Exactly solvable pieces for the spin-1 Heisenberg model on a modulated simple cubic lattice, J = (1, 2/3, 1/4)

Spins 1 sit on an infinite simple cubic lattice with a periodic pattern of couplings. Its 3D cell has four sites (A1, A2, B1, B2), and B2(1,−1,−1) is B2 shifted by (1,−1,−1) cells. Each cell's twelve bonds form three symmetry classes:
class 1, J₁ = 1: A1–B1, A1–B2(1,−1,−1), A2–B1, A2–B2 (making chains)
class 2, J₂ = 2/3: A1–B1(1,0,0), A1–B2(0,−1,−1), A2–B1(1,0,0), A2–B2(−1,0,0) (making chains)
class 3, J₃ = 1/4: A1–B1(1,−1,0), A1–B2(0,0,−1), A2–B1(0,1,0), A2–B2(0,−1,0) (making chains)
H = Σ J Sᵢ·Sⱼ counts each bond once, with ħ = 1. Bound the ground-state energy per site, e.

Decimal bounds are rounded outwards (lower ones down, upper ones up). Gaps and percentages come from the printed numbers.

Let cₖ be the mean of ⟨S·S⟩ over class k. The classes have 1, 1 and 1 bonds per site, so e = c₁ + (2/3)c₂ + (1/4)c₃. An operator inequality on a small piece, averaged over its symmetry copies, constrains c₁, c₂ and c₃ in any state. Minimizing e under such constraints gives a lower bound. A piece's sites are numbered as listed, and a sum of spins shares its letter with its quantum number.

Single bonds allow −2 ≤ c₁, c₂, c₃ ≤ 1, so e ≥ −23/6, with the optimum c = (−2, −2, −2).

Stars.
(a) On the three-arm star {A1, B1, B2(0,0,−1), B2(1,−1,−1)}, K = S₂+S₃+S₄ and T = S₁+K give S₁·K = (1/2)T(T+1) − (1/2)K(K+1) − 1, with minimum −4 at (K, T) = (3, 2) (next −3 at (2, 1), then −2 at (1, 0)). Its bonds 1–2, 1–4 (class 1) and 1–3 (class 3) give 2c₁ + c₃ ≥ −4, which the last optimum's −6 violates.
(b) On the four-arm star {A1, B1, B1(1,0,0), B2(0,−1,−1), B2(1,−1,−1)}, K = S₂+S₃+S₄+S₅ and T = S₁+K give S₁·K = (1/2)T(T+1) − (1/2)K(K+1) − 1, with minimum −5 at (K, T) = (4, 3) (next −4 at (3, 2), then −3 at (2, 1)). Its bonds 1–2, 1–5 (class 1) and 1–3, 1–4 (class 2) give 2c₁ + 2c₂ ≥ −5, which the last optimum's −8 violates.
(c) The four-arm star {A1, B1, B2(0,0,−1), B1(1,−1,0), B2(1,−1,−1)} has the levels of (b). Its bonds 1–2, 1–5 (class 1) and 1–3, 1–4 (class 3) give 2c₁ + 2c₃ ≥ −5, which the last optimum's −8 violates.
By (a), (b) and (c), e = (1/12)(2c₁ + c₃) + (1/3)(2c₁ + 2c₂) + (1/12)(2c₁ + 2c₃) ≥ −1/3 − 5/3 − 5/12 = −29/12, now at c = (−3/2, −1, −1).

Complete multipartite pieces.
(d) On the square {A1, A2, B1, B1(1,0,0)} (opposite corners first), K = S₁+S₂, L = S₃+S₄ and T = K+L give K·L = (1/2)T(T+1) − (1/2)L(L+1) − (1/2)K(K+1), with minimum −6 at (K, L, T) = (2, 2, 0) (next −5 at (2, 2, 1)). Its bonds 1–3, 2–3 (class 1) and 1–4, 2–4 (class 2) give 2c₁ + 2c₂ ≥ −6, which the last optimum's −5 satisfies.
They gain nothing, as c = (−3/2, −1, −1) still satisfies all 4 inequalities kept for these pieces. The others aren't listed here.

Trial states give upper bounds.
Put B1 and B2 down and A1 and A2 up in every cell. Then 4 of 4, 4 of 4 and 4 of 4 bonds are antiparallel, so c = (−1, −1, −1) and e ≤ −23/12 < −1.9166.
On each antiparallel bond of class 1 or 2, with i up and j down, now apply exp(−2iθ SˣᵢSʸⱼ), and write s = sin θ, u = cos θ. These gates commute, and a partner of spin S shortens a site's mean spin by u^(2S). Summing 2S over a site's partners gives m = 8. With g = uᵐ⁻¹, a gated bond's ⟨S·S⟩ is multiplied by gᵢgⱼ + s(gᵢ + gⱼ), and any other's by u^(2S) for each partner that its ends don't share:
  c₁ = −u¹⁴ − 2su⁷
  c₂ = −u¹⁴ − 2su⁷
  c₃ = −u¹⁶
At s = 0.11, c ≈ (−1.1291, −1.1291, −0.9072) and e ≤ −2.1086.

Each row keeps the pieces above it, except in the last column. Gaps run from the exact fractions above to the −2.1086 of the gated state, relative to its magnitude.
pieces added | inequalities kept for these pieces (the strongest for each left side) | e ≥ | gap | e ≥ from these and single bonds
single bonds | 6 | −3.8334 | 82% | −3.8334
stars | 16 | −2.4167 | 15% | −2.4167
complete multipartite pieces | 4 | −2.4167 | 15% | −2.9167
The last column also rests on:
  2c₁ + 2c₃ ≥ −6, from equal weights on the square {A1, A1(1,−1,0), B1(1,−1,0), B2(1,−1,−1)} (opposite corners first)
  for complete multipartite pieces, e = (1/12)c₁ + (1/3)(2c₁ + 2c₂) + (1/8)(2c₁ + 2c₃) ≥ −1/6 − 2 − 3/4 = −35/12
Of the inequalities kept in all rows together, 15 aren't printed above, as no bound in the table needs them.

So −2.4167 ≤ e ≤ −2.1086. The gated state leaves slack 0.8346 in (a), 0.4836 in (b) and 0.9274 in (c). Multiplied by 1/12, 1/3 and 1/12, that is 23%, 52% and 25% of the gap of 0.3081. With e ≤ −2.1086, single bonds and the lettered inequalities force c₁ ≤ −0.275; c₂ ≤ −0.162; c₃ ≤ 0.899.

Varying J₃ alone also uses:
  2c₁ + c₂ ≥ −4, from equal weights on the three-arm star {A1, B1, B1(1,0,0), B2(1,−1,−1)}
  c₂ + 2c₃ ≥ −4, from equal weights on the three-arm star {A1, B1(1,0,0), B2(0,0,−1), B1(1,−1,0)}
  2c₁ + 2c₂ + 2c₃ ≥ −7, from equal weights on the six-arm star {A1, B1, B1(1,0,0), B2(0,0,−1), B1(1,−1,0), B2(0,−1,−1), B2(1,−1,−1)}
The bound is then a broken line:
J₃ | optimal c | e ≥
0 to 1 | (−3/2, −1, −1) | −13/6 − J₃
1 to 2 | (−1, −1, −3/2) | −5/3 − (3/2)J₃